(A + E)⊗e pseudo-Jahn–Teller model: bounds on ⟨σz⟩

A level |s⟩ (σz = −1) and two degenerate levels |i⟩ (σz = +1) are mixed by two degenerate vibrations aᵢ. Their number of quanta, N = Σaᵢ†aᵢ, has no cut-off, and in units of one quantum
H = N + 0.5σz + 0.8Σᵢ(|s⟩⟨i| + |i⟩⟨s|)(aᵢ + aᵢ†).
Enclose ⟨σz⟩ in the lowest of the states that H connects to |s⟩ with no quanta.

Bounds are rounded outwards (lower ones down, upper ones up), and pivots are rounded down. Widths come from the printed numbers.

Rotations and reflections leave one state for each N: (Σaᵢ†²)ʲ on the starting state for N = 2j, and Σaᵢ†|i⟩⟨s| on that for N = 2j+1. Raising an |s⟩ state gives Σaᵢaᵢ† = N + 2 as the squared norm, and lowering it gives N. In this chain d(n) = ⟨n|H|n⟩ and β(n) = ⟨n−1|H|n⟩², counting sites from 0.
d(2j) = 2j − 0.5, β(2j) = 0.64(2j).
d(2j+1) = (2j+1) + 0.5 = 2j + 1.5, β(2j+1) = 0.64(2j+2).
Thus d = −0.5, 1.5, 1.5, 3.5, 3.5, 5.5, 5.5, 7.5, … and β = 0, 1.28, 1.28, 2.56, 2.56, 3.84, 3.84, 5.12, ….

The lowest state is a trial state for H + εσz, whose lowest level therefore obeys E(ε) ≤ E(0) + ε⟨σz⟩. So E(0) is needed from above, and E(±ε) from below. The state ψ = (100, −57, 32, −13, 5, −1) has Σψ² = 14468 and Σdψ² = −5000 + 4873.5 + 1536 + 591.5 + 87.5 + 5.5 = 2094, and the links subtract 2(5700√1.28 + 1824√1.28 + 416√2.56 + 65√2.56 + 5√3.84) ≥ 18583.6, so ⟨H⟩ ≤ (2094 − 18583.6)/14468 ≤ −1.1397. Its own value of σz, (−10000 + 3249 − 1024 + 169 − 25 + 1)/14468 ≈ −0.527, is no bound.

For ε = 0.05, d(2j) = 2j − 0.55 and d(2j+1) = 2j + 1.55. For any weight q > 0, a link can lower the energy by at most qψ(n)² + (β/q)ψ(n−1)², by a completed square. So H ≥ diag R, with R(n) = d(n) − q(n) − β(n+1)/q(n+1) and q(0) = 0. The weights q(2j) = 0.8(2j) and q(2j+1) = 0.8(2j+2) give
R(2j) = 2j − 0.55 − 0.8(2j) − 0.8 = 0.4j − 1.35,
R(2j+1) = 2j + 1.55 − 0.8(2j+2) − 0.8 = 0.4j − 0.85.
Beyond site 5, R(n) ≥ R(6) = −0.15 ≥ x = −1.1674, so there the pivots of H − x, eliminated inwards by p(n) = d(n) − x − β(n+1)/p(n+1), are at least q(n). From q(6) = 4.8, rounding down:
p(5): 6.7174 − 3.84/4.8 → 5.9174
p(4): 4.6174 − 3.84/5.9174 → 3.9684
p(3): 4.7174 − 2.56/3.9684 → 4.0723
p(2): 2.6174 − 2.56/4.0723 → 1.9887
p(1): 2.7174 − 1.28/1.9887 → 2.0737
p(0): 0.6174 − 1.28/2.0737 → 0.0001
All are positive, so E(0.05) ≥ −1.1674.

For ε = −0.05, d(2j) = 2j − 0.45 and d(2j+1) = 2j + 1.45. The same q gives R(2j) = 0.4j − 1.25 and R(2j+1) = 0.4j − 0.95. Beyond site 5, R(n) ≥ R(6) = −0.05 ≥ x = −1.1142, and from q(6) = 4.8:
p(5): 6.5642 − 3.84/4.8 → 5.7642
p(4): 4.6642 − 3.84/5.7642 → 3.998
p(3): 4.5642 − 2.56/3.998 → 3.9238
p(2): 2.6642 − 2.56/3.9238 → 2.0117
p(1): 2.5642 − 1.28/2.0117 → 1.9279
p(0): 0.6642 − 1.28/1.9279 → 0.0002
So E(−0.05) ≥ −1.1142.

Hence ⟨σz⟩ ≥ (−1.1674 + 1.1397)/0.05 = −0.554 and ⟨σz⟩ ≤ (−1.1397 + 1.1142)/0.05 = −0.51. With more digits in the energies:
last site kept | ε | lower | upper | width/range of σz
2 | ±0.1 | −1.04 | −0.04 | 0.50
2 | ±0.01 | −5.26 | 4.17 | 4.7
2 | ±0.001 | −47.7 | 46.6 | 47
5 | ±0.1 | −0.559 | −0.506 | 0.027
5 | ±0.01 | −0.550 | −0.516 | 0.017
5 | ±0.001 | −0.68 | −0.39 | 0.15
10 | ±0.1 | −0.557 | −0.507 | 0.025
10 | ±0.01 | −0.5355 | −0.5305 | 0.0025
10 | ±0.001 | −0.53322 | −0.53272 | 2.5e-4

The curvature −E″(0) ≈ 0.49 adds about 0.49|ε| to the width at small ε, while errors in the energies are divided by |ε|. From the row with last site 10 and ε = ±0.001, −0.53322 ≤ ⟨σz⟩ ≤ −0.53272.